Six neutrons in the 0j15/2 shell with a delta force: bounds on the lowest I = 10 level

Six neutrons occupy one j = 15/2 orbit, a finite basis of 16 states. In MeV,
H = −2 n₀ − 0.49 n₂ − 0.27 n₄ − 0.18 n₆ − 0.13 n₈ − 0.09 n₁₀ − 0.06 n₁₂ − 0.04 n₁₄,
where n_J counts the pairs of angular momentum J = 0, 2, …, 14. The pair energies are those of an attractive contact force, scaled and rounded. Bound E, the lowest of the 24 levels with total spin I = 10.

Bounds are rounded outwards (lower ones down, upper ones up), and the certificate's collected terms down. Gaps and percentages come from the printed numbers.

⟨H⟩ depends only on the mean n_J ≥ 0, so minimizing it under any conditions that every state obeys bounds E from below. There are 6·5/2 = 15 pairs, so E ≥ 15·(−2) = −30. Written as a sum over pairs, I² fixes X = 6 n₂ + 20 n₄ + 42 n₆ + 72 n₈ + 110 n₁₀ + 156 n₁₂ + 210 n₁₄ at I(I + 1) + 6·4·j(j + 1) = 110 + 1530 = 1640. These sum rules give −14.70, at n₀ = 151/21 and n₁₄ = 164/21.

The square of the rank-k multipole operator (k = 2, …, 15) can't be negative. Recoupled into pairs, it is G_k = 6 + 2 Σ R_k(J) n_J ≥ 0, with R_k(J) = −16{15/2 15/2 J; 15/2 15/2 k} (a 6j symbol). With v particles unpaired (the seniority), the quasi-spin Casimir gives n₀ = (6 − v)(12 − v)/32. The levels divide into 1 with v = 2, 6 with v = 4 and 17 with v = 6, so n₀ ≤ 5/4.

Of these 15 inequalities the minimum violates eight. Each step imposes the violated one that raises the bound most. Only the closest runners-up are named, and bounds come from the unrounded minima.
1. Imposing n₀ ≤ 5/4 gives E ≥ −5.81, at n₀ = 5/4, n₂ ≈ 6.12 and n₁₄ ≈ 7.63. In its place, G₁₅ (which was −8.4) would give −6.96, G₇ (which was −11) would give −8.09 and G₃ (which was −13) would give −8.36.
2. G₁₅ ≈ 6 − 2 n₀ − 1.3725 n₂ − 0.5635 n₄ − 0.1342 n₆ − 0.0175 n₈ − 0.0011 n₁₀ − 3×10⁻⁵ n₁₂ − 2×10⁻⁷ n₁₄ is −4.9 there. Imposing G₁₅ ≥ 0 gives E ≥ −4.67, at n₀ = 5/4, n₂ ≈ 2.07, n₆ ≈ 4.91 and n₁₄ ≈ 6.77. In its place, G₃ (which was −9.7) would give −4.80 and G₅ (which was −7.8) would give −5.32.
3. G₅ = 6 − (25194 n₀ + 9386 n₂ − 8758 n₄ − 7462 n₆ + 6738 n₈ + 4914 n₁₀ − 9438 n₁₂ + 11154 n₁₄)/12597 is −1.13 there. Imposing G₅ ≥ 0 gives E ≥ −4.66, at n₀ = 5/4, n₂ ≈ 2.11, n₆ ≈ 4.54, n₁₂ ≈ 1.02 and n₁₄ ≈ 6.08. In its place, G₇ (which was −1.7) would give −4.67.
4. G₃ = 6 − (881790 n₀ + 642694 n₂ + 194470 n₄ − 236642 n₆ − 400722 n₈ − 164970 n₁₀ + 294294 n₁₂ + 248430 n₁₄)/440895 is −1.2 there. Imposing G₃ ≥ 0 gives E ≥ −4.55, at n₀ = 5/4, n₂ ≈ 1.68, n₆ ≈ 5.26, n₁₂ ≈ 0.407 and n₁₄ ≈ 6.41. In its place, G₇ (which was −1.7) would give −4.63.
5. G₇ ≈ 6 − 2 n₀ + 0.0706 n₂ + 0.7365 n₄ − 0.6279 n₆ + 0.0953 n₈ + 0.3192 n₁₀ − 0.4519 n₁₂ − 0.3395 n₁₄ is −2.04 there. Imposing G₇ ≥ 0 gives E ≥ −4.50, at n₀ = 5/4, n₂ ≈ 1.08, n₄ ≈ 1.57, n₆ ≈ 3.99, n₈ ≈ 0.430 and n₁₄ ≈ 6.68. In its place, G₄ (which was −0.14) would give −4.55.
6. G₄ = 6 + (529074 n₀ + 297882 n₂ − 57214 n₄ − 233478 n₆ − 82278 n₈ + 179010 n₁₀ + 85722 n₁₂ − 248430 n₁₄)/264537 is −0.55 there. Imposing G₄ ≥ 0 gives E ≥ −4.50, at n₀ = 5/4, n₂ ≈ 1.16, n₄ ≈ 1.41, n₆ ≈ 3.77, n₈ ≈ 0.672, n₁₂ ≈ 0.284 and n₁₄ ≈ 6.45.
Now all 15 hold, and G₁₅ is no longer tight. For a certificate, subtract the conditions with rounded multipliers, collect terms, and give all 15 pairs the lowest coefficient:
H ≥ H − 1.321 (5/4 − n₀) − 0.05678 G₅ − 0.09511 G₃ − 0.02744 G₇ − 0.002591 G₄ − 0.001909 (X − 1640)
≥ 0.3879 − 0.3256 n₀ − 0.3254 n₂ − 0.3254 n₄ − 0.3254 n₆ − 0.3254 n₈ − 0.3240 n₁₀ − 0.3253 n₁₂ − 0.3253 n₁₄
≥ 0.3879 − 15·0.3256 ≥ −4.50.
Leaving out one group at a time, the linear program falls to −5.81 without the odd-rank G_k, to −5.64 without seniority and by just 0.001 (before rounding) without the even-rank G_k.

Trial states in this sector bound E from above. One of greatest G₂, with n_J ≈ 0.23, 1.39, 2.16, 1.90, 1.75, 1.09, 1.78, 4.69, gives E ≤ −2.69. The best I = 10 vector in 199 determinants (20 ms), with n_J ≈ 1.25, 0.42, 1.26, 1.27, 2.33, 2.44, 2.65, 3.38, gives E ≤ −4.09. (The state of seniority 2 does as well, to two decimals.) The best vector's excess of 0.41 MeV over −4.50 comes from the certificate's terms (multiplier times value in the unrounded state), led by 0.09511·2.37 for G₃ (55%), 0.05678·1.61 for G₅ (22%), 0.02744·2.32 for G₇ (16%) and 0.002591·6.19 for G₄ (4%).

For O of the form a†a†a† (T1) or a†a†a (T2), the three-body terms of O†O + OO† ≥ 0 cancel, which leaves 40 matrix conditions on the n_J, of size ≤ 8. Step 6 violates 19, above all T2 at rank 9/2. That one implies −13 n₀ + 29 n₂ + 47 n₄ + 17 n₆ + 6 n₈ + 34 n₁₀ + 99 n₁₂ − 69 n₁₄ ≥ 0, where step 6 has −265, and this cut alone gives −4.49. With all 40, a minimum (uncertified) has n_J ≈ 1.25, 1.25, 1.01, 1.55, 1.70, 1.71, 2.49, 4.04.
conditions | E ≥ | gap | time
sum rules | −14.70 | 508% | <1 ms
linear program | −4.50 | 20% | 2 ms
+ T1 | −4.49 | 19% | 40 ms
+ T2 | −4.35 | 12% | 70 ms
Gaps to the upper bound are shares of the 2.09 MeV of binding below −2.00, the mean energy of all states. So −4.35 ≤ E ≤ −4.09 MeV, with the lower bound from the T2 row, whose own certificate isn't printed.

Nearby spins have these numbers of levels, two lower bounds and upper bound.
I | levels | linear program | + T1, T2 | E ≤
6 | 22 | −4.63 | −4.48 | −4.17
7 | 17 | −3.61 | −3.37 | −3.04
8 | 23 | −4.57 | −4.43 | −4.12
9 | 19 | −3.54 | −3.31 | −3.01
10 | 24 | −4.50 | −4.35 | −4.09
11 | 18 | −3.46 | −3.23 | −2.99
12 | 23 | −4.41 | −4.27 | −4.05
13 | 17 | −3.37 | −3.14 | −3.00
A further trial vector, of unrestricted spin, puts the ground state at or below −5.99. Run on all 30 possible spins, listed or not, the linear program proves that it has I = 0, the least bound among the rest being −4.69 at I = 2.